Frustrating spins 1/2 on an 11-site fragment of the face-centred cubic lattice

All 11 sites have spin s = 1/2. H = Σ J Sᵢ·Sⱼ over 20 bonds:
J = 1 on 1–2, 2–3, 2–4, 2–5, 3–8, 4–6, 5–6, 7–8, 8–9, 8–10, 9–11, 10–11
J = x on 2–6, 3–4, 3–5, 3–9, 3–10, 4–9, 5–10, 8–11
As x rises from 0, bound the first point x* at which the ground state's total spin changes.

Bounds are rounded outwards (lower ones down, upper ones up), and the intercepts and slopes of the states' lines are rounded up. Percentages come from the printed bounds.

Write H = A + xB. For x ≤ 0, Lieb–Mattis applies to the sublattices {1,3,4,5,7,9,10} and {2,6,8,11}, of spins 7×1/2 = 7/2 and 4×1/2 = 2, so S = 3/2. Let E be the lowest energy with S = 3/2, and F that of the other 5 sectors. Certified diagonalization (<0.1 s) gives, at x = 0:
S | multiplets | energy ≥ | slope ⟨B⟩ ≤
1/2 | 132 | −4.649 | 0.704
3/2 | 165 | −4.824 | 1.322
5/2 | 110 | −3.563 | 1.596
7/2 | 44 | −2.225 | 1.380
9/2 | 10 | 0.257 | 1.749
The one sector left out has energy ≥ 2.999.

Split B into solvable pieces, with S(…) summing spins:
  0.5 S(3,4,9)² ≥ 0.5×(1/2)×(3/2) = 0.375; likewise S(3,5,10)²
  S₂·S₆ ≥ −(1/2)×(1/2 + 1) = −0.75; likewise S₈·S₁₁
Subtract the squares' s(s+1) terms, 3×0.75 = 2.25. So B ≥ 2×0.375 − 2×0.75 − 2.25 = −3. By Weyl, F ≥ −4.649 − 3x while E's state at x = 0 gives E ≤ −4.823 + 1.322x, so x* ≥ 0.174/4.322 ≥ 0.0402.

E and F are concave, so they lie above their chords and below their states' lines ⟨A⟩ + x⟨B⟩. The spin holds while one of E's lines is under F's chords, and has changed once one of F's lines is under E's chords. A coarse scan first finds the spin changed at x = 0.5, so start there.
x = 0.5: E ≥ −4.369 with line −4.539 + 0.344x, and F ≥ −4.65 (S = 1/2) with line −4.378 − 0.541x.
  −4.823 + 1.322x minus F's chord is −0.174 at 0 and 0.488 at 0.5, so x* ≥ 0.5×0.174/0.662 ≥ 0.13.
  −4.378 − 0.541x minus E's chord is 0.446 at 0 and −0.2795 at 0.5, so x* ≤ 0.5×0.446/0.7255 ≤ 0.31.
x = 0.2: E ≥ −4.586 with line −4.793 + 1.043x, and F ≥ −4.571 (S = 1/2) with line −4.587 + 0.082x.
  [0, 0.2] is safe: at worst, at 0.2, −4.584 < −4.571.
  −4.793 + 1.043x minus F's chord is −0.0134 at 0.2 and 0.3785 at 0.5, so x* ≥ 0.2 + 0.3×0.0134/0.3919 ≥ 0.210.
  −4.587 + 0.082x minus E's chord is 0.0154 at 0.2 and −0.177 at 0.5, so x* ≤ 0.2 + 0.3×0.0154/0.1924 ≤ 0.225.
x = 0.23: E ≥ −4.5546 with line −4.782 + 0.9889x, and F ≥ −4.5698 (S = 1/2) with line −4.5696 − 0.0004x.
  −4.782 + 0.9889x minus F's chord is −0.01322 at 0.2 and 0.015247 at 0.23, so x* ≥ 0.2 + 0.03×0.01322/0.028467 ≥ 0.2139.
  −4.5696 − 0.0004x minus E's chord is 0.01632 at 0.2 and −0.015092 at 0.23, so x* ≤ 0.2 + 0.03×0.01632/0.031412 ≤ 0.2156.
x = 0.215: E ≥ −4.5697 with line −4.7881 + 1.0162x, and F ≥ −4.5701 (S = 1/2) with line −4.5786 + 0.04x.
  −4.7881 + 1.0162x minus F's chord is −0.01386 at 0.2 and 0.000483 at 0.215, so x* ≥ 0.2 + 0.015×0.01386/0.014343 ≥ 0.2144.
  −4.5786 + 0.04x minus E's chord is 0.0154 at 0.2 and −0.0003 at 0.215, so x* ≤ 0.2 + 0.015×0.0154/0.0157 ≤ 0.2148.

So 0.2144 ≤ x* ≤ 0.2148. The width is 0.19% of the lower end, and Weyl's bound reached 19% of that end. To first order in x, S = 1/2 would cross at (−4.649 + 4.824)/(1.322 − 0.704) ≈ 0.283. Classical spins start to cant near 0.109. Further diagonalization finds a ground state with S = 1/2 at x = 0.216, 0.5, 1, 1.5 and 2; S = 3/2 at x = 3, 5 and 10.